Charge transfer with eight strictly correlated electrons on 9 sites of a square lattice

A finite lattice model has eight electrons, at most two per site. The sites are A (0,0), B (0,1), C (2,0), D (3,0), E (2,1), F (3,1), G (4,1), H (2,2), J (3,2):

  A   C D
  B   E F G
      H J

The Coulomb pair energy 100/r is rounded to w = 100, 71, 50, 45, 35, 33, 32, 28, 25, 24 at squared distances r² = 1, 2, 4, 5, 8, 9, 10, 13, 16, 17. A pair on one site has w = 300. For 0 ≤ x ≤ 1 the mean occupations are ρ = A 0.5, B 0.3 + x, C 1, D 0.8, E 2 − x, F 1, G 0.6, H 1, J 0.8. A plan is a mixture of configurations (lists of occupied sites) with these means, and V(x) is the least mean repulsion of any plan.

The pair energies are
    A   B   C   D   E   F   G   H   J
A 300 100  50  33  45  32  24  35  28
B     300  45  32  50  33  25  45  32
C         300 100 100  71  45  50  45
D             300  71 100  71  45  50
E                 300 100  50 100  71
F                     300 100  71 100
G                         300  45  71
H                             300 100
J                                 300

Lower bounds. For a potential u on the sites, let c be the least of repulsion minus summed u over the 2907 configurations. Averaging over a plan gives V(x) ≥ c + Σ u_i ρ_i(x), a line of slope u_B − u_E. Each u below is optimal at the stated x, and a configuration that attains c is in brackets.
1. At x = 0, u = (0, 19, 269, 249, 549, 382, 164, 263, 247) has c = 2184 − 2508 = −324 (ACDEEFHJ) and Σuρ = 2512.9 − 530x, so V ≥ 2188.9 − 530x.
2. At x = 1, u = (0, 214, 193, 155, 451, 284, 84, 184, 153) has c = 1734 − 1634 = 100 (ABCDEFHJ) and Σuρ = 1924 − 237x, so V ≥ 2024 − 237x.
3. Lines 1 and 2 cross at x ≈ 0.56, where u = (0, 21, 197, 167, 469, 302, 84, 187, 167) has c = 1734 − 1510 = 224 (ABCDEFHJ) and Σuρ = 1947.9 − 448x, so V ≥ 2171.9 − 448x.
4. Lines 1 and 3 cross at x ≈ 0.21, where u = (0, 19, 197, 169, 469, 302, 84, 185, 167) has c = 1734 − 1508 = 226 (ABCDEFHJ) and Σuρ = 1946.9 − 450x, so V ≥ 2172.9 − 450x.
5. Lines 2 and 3 cross at x ≈ 0.70, where u = (0, 214, 197, 159, 461, 294, 84, 190, 159) has c = 1734 − 1674 = 60 (ABCDEFHJ) and Σuρ = 1972 − 247x, so V ≥ 2032 − 247x.
6. Lines 3 and 5 cross at x ≈ 0.70, where u = (0, 21, 197, 159, 461, 294, 84, 187, 159) has c = 1734 − 1478 = 256 (ABCDEFHJ) and Σuρ = 1911.1 − 440x, so V ≥ 2167.1 − 440x.

Upper bounds. At both ends, and wherever the highest line changes, a plan attains it:
x = 0: 0.3 ACDEEFHJ + 0.2 ACEEFGHJ + 0.2 BCDEEFGH + 0.2 CDEEFGHJ + 0.1 BCDEEFHJ costs 0.3·2184 + 0.2·2099 + 0.2·2120 + 0.2·2348 + 0.1·2203 = 2188.9.
Lines 1 and 4, x = 16/80 = 0.2: 0.3 ACDEEFHJ + 0.2 ACEEFGHJ + 0.2 BCDEEFGH + 0.2 BCDEFGHJ + 0.1 BCDEEFHJ costs 0.3·2184 + 0.2·2099 + 0.2·2120 + 0.2·1818 + 0.1·2203 = 2082.9.
Lines 4 and 3, x = 1/2 = 0.5: 0.3 ABCDEFHJ + 0.2 ACEEFGHJ + 0.2 BCDEEFGH + 0.2 BCDEFGHJ + 0.1 BCDEEFHJ costs 0.3·1734 + 0.2·2099 + 0.2·2120 + 0.2·1818 + 0.1·2203 = 1947.9.
Lines 3 and 6, x = 4.8/8 = 0.6: 0.4 ABCDEFHJ + 0.2 BCDEEFGH + 0.2 BCDEFGHJ + 0.1 ACEEFGHJ + 0.1 BCEEFGHJ costs 0.4·1734 + 0.2·2120 + 0.2·1818 + 0.1·2099 + 0.1·2120 = 1903.1.
Lines 6 and 5, x = 135.1/193 = 0.7: 0.4 ABCDEFHJ + 0.3 BCDEFGHJ + 0.1 ABCEEFGH + 0.1 BCDEEFGH + 0.1 BCEEFGHJ costs 0.4·1734 + 0.3·1818 + 0.1·1961 + 0.1·2120 + 0.1·2120 = 1859.1.
Lines 5 and 2, x = 8/10 = 0.8: 0.4 BCDEFGHJ + 0.3 ABCDEFHJ + 0.2 ABCEEFGH + 0.1 BBCDEFHJ costs 0.4·1818 + 0.3·1734 + 0.2·1961 + 0.1·1948 = 1834.4.
x = 1: 0.3 ABCDEFHJ + 0.2 ABCEFGHJ + 0.2 BBCDEFGH + 0.2 BCDEFGHJ + 0.1 BBCDEFHJ costs 0.3·1734 + 0.2·1663 + 0.2·1879 + 0.2·1818 + 0.1·1948 = 1787.
Mixing neighbouring plans attains it in between, so V is exact throughout. Its greatest sag below its end-to-end chord is 48.47, and relative to that the largest gap was 60% with 2 lines, 2.0% with 3 or 4 and 1.6% with 5.

At a kink two potentials are optimal, so their difference stops a combination of counts n from fluctuating:
x | slope | in every optimal plan
0.2 | −530 → −450 | 40n(AB) + 4n(C) + n(H) = 45, and also n(AB) = 1
0.5 | −450 → −448 | n(BH) − n(D) = 1
0.6 | −448 → −440 | n(DEFJ) = 4
0.7 | −440 → −247 | 193n(B) + 3n(H) = 196
0.8 | −247 → −237 | 5n(EF) + 3n(HJ) + 2n(CD) = 20, and also n(CDEF) = 4
For any bias b between −440 and −247, V(x) − bx is least at x = 0.7.